Extending a lower bound as orbitals are added: 6 electrons in 5 orbitals of the formamidinium ion

The formamidinium ion (CH₅N₂⁺, SMILES NC=[NH2+], with its heavy atoms numbered from the left). Bond lengths in Å: N1–C, C–N3 1.30; N3–H8 1.01. We keep 6 electrons in 5 localized RHF/6-31G orbitals, and freeze the other 18. Filled in the mean field: 1 = σ(N3–H8), 2 = π(N1–C), 3 = π(C–N3). Empty: 4 = π*(N1–C–N3), 5 = σ*(N3–H8).

Let a_p and b_p remove an up and a down electron from orbital p, and E_pq = a_p†a_q + b_p†b_q. Then H = Σ h_pq E_pq + ½ Σ (pq|rs) (E_pq E_rs − δ_qr E_ps) is defined by these rounded integrals, with h_pq = h_qp and (pq|rs) = (qp|rs) = (rs|pq). Any others are set to zero. That can drop small repulsion integrals, apart from their mean field, which we add to h. With that and the rounding, this H is only a model of the active space. Energies are in millihartree.
h11 = −3309, h22 = −2265, h33 = −2816, h44 = −2158, h55 = −2179, h15 = −312, h23 = −43, h24 = 81, h34 = −217
(11|11) = 771, (11|22) = 226, (11|33) = 523, (11|44) = 343, (11|55) = 681, (22|22) = 576, (22|33) = 261, (22|44) = 416, (22|55) = 214, (33|33) = 576, (33|44) = 416, (33|55) = 467, (44|44) = 514, (44|55) = 314, (55|55) = 674
(13|13) = 43, (14|14) = 13, (15|15) = 169, (23|23) = 11, (24|24) = 94, (34|34) = 94, (35|35) = 19, (45|45) = 7
(11|15) = 60, (11|23) = −16, (11|24) = −41, (11|34) = 121, (22|15) = 16, (22|23) = −5, (22|24) = 99, (22|34) = −62, (33|15) = 122, (33|23) = −5, (33|24) = −62, (33|34) = 99, (44|15) = 64, (44|23) = 24, (44|24) = −46, (44|34) = −46, (55|15) = −2, (55|23) = −14, (55|24) = −35, (55|34) = 103
(12|13) = −5, (12|14) = −3, (12|35) = −3, (12|45) = −2, (13|14) = 23, (13|25) = −3, (13|35) = 24, (13|45) = 14, (14|25) = −2, (14|35) = 13, (14|45) = 8, (15|23) = −5, (15|24) = −16, (15|34) = 44, (23|24) = −23, (23|34) = −23, (24|34) = 5, (25|35) = −2, (35|45) = 11

We have numbered the empty orbitals roughly in order of falling occupation, from a preliminary diagonalization of the whole active space. We begin with orbitals 1 to 4, dropping every term of H that has another, and then bring back orbital 5. H, E₀, the operators and the sums over orbitals always refer to the orbitals kept so far.

E₀ is the lowest energy of this finite-basis H for 6 electrons with total spin 0. ⟨H⟩ is linear in the moments γ_pq = ⟨E_pq⟩ and Γ(pq|rs) = ⟨E_pq E_rs⟩ − δ_qr γ_ps, the spin-free one- and two-electron reduced density matrices (RDMs). As H is real, we can take the state to be real, with γ_pq = γ_qp and Γ(pq|rs) = Γ(rs|pq) = Γ(qp|sr). Minimizing ⟨H⟩ over all values of the moments that meet a chosen set of necessary conditions is a semidefinite program, and gives a lower bound (the variational 2-RDM method, or bootstrap).

Our operators are the excitations E_pq, the triplet excitations M_pq = √6 b_p†a_q, the singlet pairs S_pq = b_q a_p + b_p a_q, the triplet pairs T_pq = √6 a_q a_p, the hole pairs S† and T†, and c_p = √2 a_p and c†. The square roots only clear fractions. Averaging a state over all directions of its spin leaves γ and Γ unchanged, so we always do so, for trial states too. Then γ and Γ determine the averages of our operators' products. Normal ordering gives
⟨E_pq†E_rs⟩ = δ_pr γ_qs + Γ(qp|rs)
⟨M_pq†M_rs⟩ = 3δ_pr γ_qs − Γ(qp|rs) − 2Γ(qs|rp)
⟨S_pq†S_rs⟩ = Γ(pr|qs) + Γ(ps|qr)
⟨T_pq†T_rs⟩ = Γ(pr|qs) − Γ(ps|qr)
For holes, add 2δ_pq w_rs + 2δ_rs w_pq − δ_ps w_rq − δ_rq w_ps to each Γ(pq|rs), where w = δ − γ.

The N-representability conditions that we impose are:
- Sum rules, two for the number of electrons and one for the total spin: Σ γ_pp = 6, Σ_r Γ(pq|rr) = 5γ_pq and Σ_r Γ(pr|rq) = −γ_pq.
- Box bounds: 0 ≤ γ_pp ≤ 2, 0 ≤ Γ(pp|qq) ≤ 4, and any other γ is within ±1 and Γ within ±2.
- ⟨A†A⟩ ≥ 0 for each single operator A above.
- The square O†O has ⟨O†O⟩ ≥ 0 for every real combination O of the operators in a chosen basis, so that their moment matrix ⟨A†B⟩ is positive semidefinite. It has a block for each type of operator, and the constant 1 counts as type E. Complete blocks give the P (S, T), Q (S†, T†) and G (E, M) conditions. With only two holes, as at the start, Q alone would already be exact.

This H is small enough to diagonalize, so we do that first. To make a trial state, we take the main kets of the exact lowest state, and optimize and round their amplitudes. This trial state, which we don't normalize, gives an upper bound. In its kets, pq creates the singlet pair a_p†b_q† + a_q†b_p†, and pp creates a_p†b_p†.
ψ = 100|11 22 33⟩ − 9|11 22 44⟩ − 9|11 33 44⟩ − 2|11 22 34⟩ − 2|11 24 33⟩
Its energy is U ≈ −10942.246, and its correlation energy, counted from its first ket, is 17.2. The orbitals hold 2.00, 1.98, 1.98 and 0.03 electrons, each rounded separately. By the gap we mean U minus the lower bound, and by a gain or loss a rise or fall of the lower bound. We also solve with complete blocks beforehand, and use that bound and E₀ to judge our progress and decide when to stop.

We start with the operators that act only within orbitals {1, 2} or {3, 4}:
Complete blocks: c, c†
Block E: 1, E11, E12, E21, E22, E33, E34, E43, E44
Block M: M11, M12, M21, M22, M33, M34, M43, M44
Block S: all but S13, S14, S23 and S24
Block S†: all but S13†, S14†, S23† and S24†
Block T: T12, T34
Block T†: T12†, T34†
The bound is then −12117.

At each step we look for single operators or small groups that would rule out the current minimizer, and shortlist them, mainly by cheap estimates that use ψ. We try each candidate by solving again, and keep the one that raises the bound most per operator. Those that we show or work through are picked afterwards: the winner, and a sample that favours large gains and violations. Choices are made before rounding, and ties or very near ties are broken arbitrarily. Gains, losses and computed bounds follow from the rounded gaps, so a very small gain or loss shows as zero. Moments, matrix entries, weights and other diagnostics are each rounded from unrounded values, so they can disagree in the last digits, or show as zero when small. Numbers are computed in floating point unless they are called proved. Proved bounds are rounded outwards, and the windows between them come from the printed numbers, as do percentages. By the minimizer we mean the optimal moments, taken near their analytic centre if they aren't unique.

The dual solution is a certificate: it writes ⟨H⟩ as the bound plus nonnegative terms, such as weighted squares. A term's slack is its value in ψ, so the slacks add up to the gap and show where the bound, or ψ, falls short. In a tight certificate, an operator's square can therefore have a large weight only if the operator nearly annihilates ψ. A certificate's split into squares isn't unique, so squares that we quote in different places can come from different splits.

Step 1. The gap is 1175. We try 33 candidates, and show 11.
Terms with most slack, taking at most one from each block: 290(2 + Γ(22|24)) has 569.
(a) The minimizer has Γ(22|24) = −2 (−0.04 in ψ; coefficient 198 in ⟨H⟩). For A = S22† and B = S24†,
⟨A†A⟩ = 4 − 4γ22 + 2Γ(22|22) = 0.30
⟨A†B⟩ = −2γ24 + 2Γ(22|24) = −5.06, ⟨B†B⟩ = 2 − γ22 − γ44 + Γ(22|44) + Γ(24|42) = 0
So O = A + B has ⟨O†O⟩ = −10, against less than 0.1 in ψ.
Adding S24† would constrain Γ(22|24), Γ(23|44), Γ(23|43), Γ(24|43) and Γ(12|14), whose box-bound terms have slack 569 + 96 + 92 + 40 + 12 = 809. It gains 851.
(b) The minimizer has Γ(22|24) = −2 (−0.04 in ψ; coefficient 198 in ⟨H⟩), γ22 = 1.85, γ24 = 0.53, γ44 = 0.17, Γ(22|22) = 1.85, Γ(22|44) = 0.03 and Γ(24|42) = −0.02. For O = M22 − M24,
⟨O†O⟩ = [3γ22 − 3Γ(22|22)] + [3γ44 − 2Γ(22|44) − Γ(24|42)] − 2[3γ24 − 3Γ(22|24)] = 0.00 + 0.47 − 15.18 = −14.71, against less than 0.1 in ψ.
Adding M24 would constrain Γ(22|24), Γ(23|44), Γ(24|33), Γ(23|34) and 3 more, whose box-bound terms have slack 569 + 96 + 87 + 71 + 68 = 891. It gains 931.
(c) The minimizer has Γ(23|34) = 2 (0.04 in ψ; coefficient −46 in ⟨H⟩) and γ24 = 0.53 (−0.04 in ψ; coefficient 162 in ⟨H⟩). For A = T23† and B = T34†,
⟨A†A⟩ = 6 − 3γ22 − 3γ33 + Γ(22|33) − Γ(23|32) = 0
⟨A†B⟩ = 3γ24 + Γ(23|34) − Γ(24|33) = 1.58, ⟨B†B⟩ = 6 − 3γ33 − 3γ44 + Γ(33|44) − Γ(34|43) = 0
So O = A − B has ⟨O†O⟩ = −3.2, against 0 in ψ.
Adding T23† would constrain Γ(24|33) and Γ(23|34), whose box-bound terms have slack 87 + 71 = 158. It gains 53.
Gains from other candidates: E24 → 786; E31 → 56; M23 → 271; M31 → 81; M32 → 259; M42 → 680; S24 → 635; T14 → 39.
We keep M24, which moves an electron from π*(N1–C–N3) to π(N1–C) and flips its spin. Since M24 puts an electron into the nearly full π(N1–C), it nearly annihilates ψ, and its square averages to only 0.048 there. The new certificate has M24 in the square of M22 − 0.51 M24 + 0.24 M34 − 0.2 M33 + …, with weight 97, and its cross terms with M24 supply −40 of the coefficient −46 of Γ(23|34) in ⟨H⟩.

In tables, O combines the new operators, and perhaps some already in the basis, so that its square has a negative average at the minimizer.

Steps 2 to 4, showing only what we keep:
step | gap | add | O | ⟨O†O⟩ | in ψ | gain
2 | 244.2 | M32 | M32 + 0.6 M43 | −5.0 | 2.2 | 191.2
3 | 53.0 | S23† | S11† − S23† | −8.0 | 0 | 32.9
4 | 20.05 | S24† | S11† − S24† | −8.0 | <0.01 | 19.89

With 4 operators added, the gap is 0.164. We stop here, and accept this gap against the 0.068 that complete blocks would leave. We try removing each operator in turn, and drop 25 that add little. We keep these, with a gap of 0.164:
Block E: 1, E22, E33, E34, E43, E44
Block M: M22, M24, M32, M33, M34, M43, M44
Block S†: all but S12†, S13† and S14†

The sum-of-squares certificate for the conditions that we chose, rounded to rational numbers and verified in exact arithmetic, proves E₀ ≥ −10942.410.

With the trial state, we have proved −10942.410 ≤ E₀ ≤ −10942.246, a window of 0.164, or 1.0% of ψ's correlation energy. Our earlier diagonalization gave E₀ ≈ −10942.314, so the lower bound is off by 0.096 and the upper by 0.068.

Now bring back orbital 5, σ*(N3–H8). That can lower E₀, so the last lower bound need not hold.

As before, we first diagonalize H, solve with complete blocks, and make a trial state:
ψ = 500|11 22 33⟩ − 46|11 33 44⟩ − 45|11 22 44⟩ − 42|22 33 55⟩ − 11|11 22 34⟩ − 10|11 24 33⟩ − 7|15 22 34⟩ + 6|13 22 45⟩ − 5|11 22 55⟩ + 5|15 24 33⟩ + 4|22 44 55⟩ + 4|33 44 55⟩ − 3|15 22 44⟩ + 3|15 33 44⟩
Its energy is U ≈ −10960.808, and its correlation energy, counted from its first ket, is 36. The orbitals hold 1.98, 1.98, 1.98, 0.04 and 0.02 electrons.

With the basis that we have, the bound is −13330.

No operator in the basis acts on the new orbital yet. So for as long as box bounds account for over 30% of the gap, we try whole classes of operators that do, and keep the class that gains most per operator if it closes at least a fifth of the gap. The gap is 2369.
Slack in each block or other part of the certificate, leaving out any that rounds to zero: box bounds 2351, single operators 8, E 1, M 1, S† 8.
The off-diagonal moments that lower the minimizer's energy most, relative to ψ, are Γ(15|33) = −2 (0.00 in ψ; coefficient 244 in ⟨H⟩), Γ(11|34) = −2 (−0.08 in ψ; coefficient 242 in ⟨H⟩), Γ(15|15) = −2 (−0.17 in ψ; coefficient 169 in ⟨H⟩) and Γ(15|44) = −2 (0.00 in ψ; coefficient 128 in ⟨H⟩).
add | gain
E15, E25, E35, E45 | 898
E15, E25, E35, E45, E51, E52, E53, E54, E55 | 1632
E51, E52, E53, E54 | 714
M15, M25, M35, M45 | 535
M15, M25, M35, M45, M51, M52, M53, M54, M55 | 1266
M51, M52, M53, M54 | 420
S15, S25, S35, S45, S55 | 393
S15†, S25†, S35†, S45†, S55† | 980
T15, T25, T35, T45 | 0
T15†, T25†, T35†, T45† | 0
We keep E15, E25, E35 and E45.

The gap is 1471.
Slack by part: box bounds 1452, single operators 3, E 12, M 1, S† 3.
Off the diagonal, the energy is lowered most by Γ(11|34) = −2 (−0.08 in ψ; coefficient 242 in ⟨H⟩), Γ(15|15) = −2 (−0.17 in ψ; coefficient 169 in ⟨H⟩) and Γ(11|15) = −2 (0.00 in ψ; coefficient 120 in ⟨H⟩).
add | gain
E51, E52, E53, E54 | 415
E51, E52, E53, E54, E55 | 734
M15, M25, M35, M45 | 336
M15, M25, M35, M45, M51, M52, M53, M54, M55 | 1026
M51, M52, M53, M54 | 247
S15, S25, S35, S45, S55 | 351
S15†, S25†, S35†, S45†, S55† | 1017
T15, T25, T35, T45 | 102
T15†, T25†, T35†, T45† | 53
We keep S15†, S25†, S35†, S45† and S55†.

The gap is 454.
Slack by part: box bounds 416, single operators 2, E 13, M 1, S† 22.
Terms with most slack: 32(2 − Γ(15|42)) has 64; 32(2 + Γ(13|35)) has 64.
Off the diagonal, the energy is lowered most by Γ(13|35) = −2 (0.00 in ψ; coefficient 48 in ⟨H⟩), Γ(15|42) = 2 (−0.01 in ψ; coefficient −32 in ⟨H⟩), Γ(15|24) = 2 (0.04 in ψ; coefficient −32 in ⟨H⟩) and Γ(13|54) = −2 (0.00 in ψ; coefficient 28 in ⟨H⟩).
add | gain
E51, E52, E53, E54 | 20
E51, E52, E53, E54, E55 | 27
M15, M25, M35, M45 | 237
M15, M25, M35, M45, M51, M52, M53, M54, M55 | 285
M51, M52, M53, M54 | 164
S15, S25, S35, S45, S55 | 8
T15, T25, T35, T45 | 5
T15†, T25†, T35†, T45† | 0
We keep M15, M25, M35 and M45.

The gap is 216.6.
Slack by part: box bounds 181, single operators 2, E 11, M 9, S† 14.
Off the diagonal, the energy is lowered most by Γ(15|42) = 2 (−0.01 in ψ; coefficient −32 in ⟨H⟩), Γ(15|24) = 2 (0.04 in ψ; coefficient −32 in ⟨H⟩), Γ(13|54) = −2 (0.00 in ψ; coefficient 28 in ⟨H⟩) and Γ(15|33) = −0.10 (0.00 in ψ; coefficient 244 in ⟨H⟩).
add | gain
E51, E52, E53, E54 | 21.4
E51, E52, E53, E54, E55 | 21.7
M51, M52, M53, M54 | 47.1
M51, M52, M53, M54, M55 | 47.3
S15, S25, S35, S45, S55 | 0.1
T15, T25, T35, T45 | 0.0
T15†, T25†, T35†, T45† | 0.0
We keep M51, M52, M53 and M54.

We try the classes once more, but the one that gains most per operator would close less than a fifth of the gap, so we leave it out.

Step 1. The gap is 169.5. We try 37 candidates, and show 10.
Terms with most slack: 30(2 − Γ(15|42)) has 60; 30(2 − Γ(15|24)) has 59; 7.0(2 − Γ(15|32)) has 14.
add | O | ⟨O†O⟩ | in ψ | gain
E21 | E21 + E45 | −1.9 | 0.04 | 65.9
E24 | E15 − E24 | −3.9 | 0.05 | 60.1
E41 | E25 + 0.4 E41 | −0.35 | 0.30 | 15.7
M12 | M12 + M54 | −5.9 | 0.17 | 72.0
M21 | M21 + M35 | −6.5 | 0.06 | 74.4
M23 | M15 + M23 | −0.91 | 0.10 | 2.2
S14, S25 | S14 − S25 | −2.0 | 0.06 | 57.7
S13† | S13† − S25† | −2.5 | 0.02 | 15.3
S14† | S14† − S25† | −2.0 | 0.04 | 58.7
T15†, T34† | T15† + T34† | −8.0 | <0.01 | 4.0
We keep M21, which moves an electron from σ(N3–H8) to π(N1–C) and flips its spin. Since M21 puts an electron into the nearly full π(N1–C), it nearly annihilates ψ, and its square averages to only 0.053 there. The new certificate has M21 in the square of M45 + 0.95 M21 − 0.26 M25 + 0.23 M35 + …, with weight 11, and its cross terms with M21 supply −9.3 of the coefficient −10 of Γ(15|32) in ⟨H⟩.

Step 2. The gap is 95.1. We try 34 candidates, and show 8.
Terms with most slack: 30(2 − Γ(15|24)) has 59; 7.0(2 − Γ(15|23)) has 14.
Off the diagonal, the energy is lowered most by Γ(15|24) = 2 (0.04 in ψ; coefficient −32 in ⟨H⟩), Γ(13|54) = −2 (0.00 in ψ; coefficient 28 in ⟨H⟩), Γ(15|23) = 2 (0.00 in ψ; coefficient −10 in ⟨H⟩) and Γ(15|34) = −0.25 (−0.08 in ψ; coefficient 88 in ⟨H⟩).
add | O | ⟨O†O⟩ | in ψ | gain
E23 | E23 + 0.9 E15 | −0.19 | 0.030 | 0.9
E42 | E15 − 0.6 E42 | −1.7 | 0.68 | 58.3
M14 | M14 − M35 | −4.0 | 0.01 | 47.8
M31 | M25 + M31 | −6.0 | 0.05 | 18.1
S12, S35, S45 | S35 + S45 − 0.8 S12 | −1.9 | 1.2 | 27.5
S12† | S12† − S35† | −2.0 | 0.02 | 33.5
T12, T45 | T45 + 0.4 T12 | −1.4 | 0.90 | 38.0
T12†, T35† | T12† + T35† | −5.9 | 0.05 | 13.8
We keep E42, which moves an electron from π(N1–C) to π*(N1–C–N3).

Step 3. The gap is 36.8. We try 32 candidates, and show 9.
Slack by part: box bounds 18.0, single operators 0.4, E 10.2, M 5.7, S† 2.5.
Terms with most slack: 7.0(2 − Γ(15|23)) has 14; the square of E15 − 0.24 E22 + 0.21 E34 + 0.3 + … with weight 286 has 9; 2.0(2 + Γ(13|54)) has 4.0.
add | O | ⟨O†O⟩ | in ψ | gain
E14 | E14 − E35 | −4.0 | <0.01 | 4.0
E23 | E23 + 0.9 E15 | −0.17 | 0.030 | 0.8
E31, E54 | E31 + E54 | −4.0 | 0.06 | 17.7
E32 | E15 − E32 | −3.9 | 0.04 | 14.2
M13 | M13 + M45 | −3.8 | 0.09 | 14.7
M31 | M25 + M31 | −6.0 | 0.05 | 18.1
S12† | S12† − S35† | −2.0 | 0.02 | 14.2
T15, T34 | T15 + T34 | −7.9 | 0.05 | 4.0
T12†, T35† | T12† + T35† | −5.9 | 0.05 | 13.8
We keep M31, which moves an electron from σ(N3–H8) to π(C–N3) and flips its spin.

Step 4. The gap is 18.72. We try 32 candidates, and show 10.
Slack by part: single operators 0.4, E 10.2, M 5.7, S† 2.4.
Terms with most slack: the square of E15 + 0.21 E34 − 0.2 E22 + 0.23 + … with weight 284 has 9.4; the square of M15 − 0.34 M33 − 0.2 M44 − 0.17 M22 + … with weight 149 has 3.0.
Off the diagonal, the energy is lowered most by Γ(15|15) = −0.26 (−0.17 in ψ; coefficient 169 in ⟨H⟩), Γ(15|34) = −0.24 (−0.08 in ψ; coefficient 88 in ⟨H⟩), Γ(15|33) = −0.04 (0.00 in ψ; coefficient 244 in ⟨H⟩) and Γ(11|34) = −0.099 (−0.077 in ψ; coefficient 242 in ⟨H⟩).
add | O | ⟨O†O⟩ | in ψ | gain
E12 | E35 − 0.7 E12 | −0.010 | 0.0083 | 0.01
E13 | E13 + E45 | −0.067 | 0.033 | 0.04
E21 | E21 − E35 | −0.40 | 0.018 | 0.23
E24 | E24 − 0.8 E15 + 0.1 E42 | −0.064 | 0.019 | 0.87
E51 | E15 + 0.9 E34 + 0.2 E43 + 0.2 E51 | −0.093 | 0.029 | 11.93
M11 | M11 − 0.6 M34 | −0.040 | 0.026 | 0.51
M23 | M23 + 0.9 M15 | −0.42 | 0.091 | 1.06
S13† | S13† − 0.9 S25† | −0.16 | 0.020 | 1.09
T15†, T34† | T15† + T34† | −0.24 | 0.001 | 0.04
T24†, T34† | T24† + T34† | −0.063 | 0.0014 | 0.44
We keep E51, which moves an electron from σ(N3–H8) to σ*(N3–H8). To see why E15 and E51 go together, note that E15|22 33 55⟩ = E51|11 22 33⟩. These kets have amplitudes −42 and 500 in ψ, so they cancel in E15 + 0.084 E51. Its square averages to 0.0042 in ψ, against 0.018 for E15 alone. The new certificate has E51 in the square of E15 + 0.23 E34 + 0.1 E51 + 0.25 + …, with weight 443, and its cross terms with E51 supply 89 of the coefficient 169 of Γ(15|15) in ⟨H⟩.

Step 5. The gap is 6.79. We try 31 candidates, and show 10.
Slack by part: single operators 0.3, E 1.2, M 3.8, S† 1.5.
Terms with most slack: the square of M45 + 0.74 M35 + 0.58 M21 − 0.25 M25 + … with weight 14 has 1.3; the square of S15† + 0.79 S11† + 0.58 S22† + 0.52 S33† + … with weight 40 has 1.2; the square of E44 + 0.81 E22 + 0.78 E33 − 3.21 + … with weight 244 has 0.7.
(a) The minimizer has Γ(14|54) = −0.066 (0.00 in ψ; coefficient 16 in ⟨H⟩), Γ(11|55) = 0.01, Γ(15|51) = 0.00 and Γ(44|44) = 0.03. For O = S15 + 0.8 S44,
⟨O†O⟩ = [Γ(11|55) + Γ(15|51)] + 1.28Γ(44|44) + 3.2Γ(14|54) = 0.010 + 0.038 − 0.211 = −0.163, against 0.046 in ψ.
Adding S15 and S44 gains 0.14.
(b) The minimizer has Γ(12|53) = 0.018 (0.000 in ψ; coefficient −6 in ⟨H⟩), Γ(12|54) = −0.020 (0.000 in ψ; coefficient −4 in ⟨H⟩), Γ(35|54) = 0.013 (0.000 in ψ; coefficient 22 in ⟨H⟩), γ22 = 1.977, γ55 = 0.025, Γ(12|21) = −1.957, Γ(35|53) = −0.018 and Γ(45|54) = −0.003. For O = E35 − 0.9 E12 − 0.8 E45,
⟨O†O⟩ = [γ55 + Γ(35|53)] + 0.81[γ22 + Γ(12|21)] + 0.64[γ55 + Γ(45|54)] − 1.8Γ(12|53) − 1.6Γ(35|54) + 1.44Γ(12|54) = 0.007 + 0.016 + 0.014 − 0.032 − 0.021 − 0.029 = −0.045, against 0.025 in ψ.
Adding E12 gains 0.01.
(c) The minimizer has Γ(12|35) = 0.24 (0.00 in ψ; coefficient −6 in ⟨H⟩), γ33 = 1.97, Γ(15|32) = −0.12, Γ(22|33) = 3.91 and Γ(23|32) = −1.96. For O = M15 + M23,
⟨O†O⟩ = [3γ55 − 2Γ(11|55) − Γ(15|51)] + [3γ33 − 2Γ(22|33) − Γ(23|32)] − 2[2Γ(12|35) + Γ(15|32)] = 0.06 + 0.05 − 0.72 = −0.61, against 0.10 in ψ.
Adding M23 gains 1.04.
Gains from other candidates: E21 → 0.23; E24 → 0.65; M42 → 0.20; M55 → 0.29; S15, S22 and S44 → 0.17; S13† → 0.74; T15† and T34† → 0.09.
We keep M23, which moves an electron from π(C–N3) to π(N1–C) and flips its spin.

Step 6. The gap is 5.75. We try 30 candidates, and show 7.
Off the diagonal, the energy is lowered most by Γ(15|33) = −0.020 (−0.002 in ψ; coefficient 244 in ⟨H⟩), Γ(11|34) = −0.088 (−0.077 in ψ; coefficient 242 in ⟨H⟩) and Γ(15|34) = −0.104 (−0.078 in ψ; coefficient 88 in ⟨H⟩).
add | O | ⟨O†O⟩ | in ψ | gain
E14 | E14 − E35 | −0.13 | 0.001 | 0.29
E24 | E24 − 0.8 E15 + 0.1 E42 | −0.037 | 0.019 | 0.70
M14 | M14 − 0.9 M45 | −0.32 | 0.040 | 0.33
M42 | M24 + 0.6 M44 − 0.1 M42 + 0.02 M43 | −0.0072 | 0.0049 | 0.14
S15, S33, S44 | S15 + 0.9 S44 + 0.1 S33 | −0.20 | 0.033 | 0.16
S15, S44 | S15 + 0.8 S44 | −0.16 | 0.046 | 0.15
S13† | S13† + 0.1 S45† | −0.014 | 0.0077 | 0.57
We keep E24, which moves an electron from π*(N1–C–N3) to π(N1–C). Note that E24|11 33 44⟩ = E42|11 22 33⟩. These kets have amplitudes −46 and 500 in ψ, so they cancel in E24 + 0.092 E42. Its square averages to 0.0025 in ψ, against 0.019 for E24 alone. The new certificate has E24 in the square of E24 − 0.75 E34 − 0.38 E15 + 0.11 E42 − 0.61 + …, with weight 33, and its cross terms with E24 supply −25 of the coefficient −32 of Γ(15|42) in ⟨H⟩.

Steps 7 to 12, showing only what we keep:
step | gap | add | O | ⟨O†O⟩ | in ψ | gain
7 | 5.05 | S13† | S13† + 0.1 S45† | −0.012 | 0.0077 | 0.47
8 | 4.58 | M11 | M11 − 0.7 M22 + 0.4 M24 | −0.029 | 0.011 | 0.34
9 | 4.24 | M42 | M15 − M24 − 0.14 M51 + 0.1 M42 | −0.072 | 0.021 | 0.36
10 | 3.88 | E31 | E31 + E45 | −0.021 | 0.011 | 0.41
11 | 3.47 | E14 | E14 + 0.8 E45 | −0.068 | 0.011 | 0.32
12 | 3.15 | S22, S33, S44 | S44 + 0.1 S22 + 0.1 S33 | −0.010 | 0.0027 | 0.39

With 31 operators added, the gap is 2.763. We stop here, and accept this gap against the 1.416 that complete blocks would leave. We try removing each operator in turn, and drop E25, M21, M52 and S35†, which add little. The gap is then 2.810.

The sum-of-squares certificate for the conditions that we chose, rounded to rational numbers and verified in exact arithmetic, proves E₀ ≥ −10963.619. These are some of its main squares:
weight | operator | slack
458 | E15 + 0.18 E33 + 0.11 E34 − 0.31 + … | 0.23
234 | E44 + 0.95 E22 + 0.88 E33 − 3.69 + … | 0.18
118 | S22† + 0.43 S23† − 0.24 S34† + 0.14 S33† + … | 0.01
108 | M15 − 0.18 M33 − 0.17 M44 − 0.13 M22 + … | 0.14
72 | S44 + 0.09 S33 + 0.09 S22 | 0.13
The sum E22 + E33 + E44 counts the electrons in π(N1–C), π(C–N3) and π*(N1–C–N3) together, and that number fluctuates much less than its parts: its variance is 0.00039 in ψ, against 0.068 for E44 alone.

With the trial state, we have proved −10963.619 ≤ E₀ ≤ −10960.808, a window of 2.811, or 7.8% of ψ's correlation energy. Our earlier diagonalization gave E₀ ≈ −10960.998, so the lower bound is off by 2.621 and the upper by 0.190.

Here is a summary, with the gaps that complete blocks would leave, alone and with the T1 and T2 conditions (⟨O†O + OO†⟩ ≥ 0 for every cubic O):
orbitals | operators kept | gap | with P, Q and G | with T1 and T2 too
4 | 20 | 0.164 | 0.068 | 0.068
5 | 47 | 2.810 | 1.416 | 0.205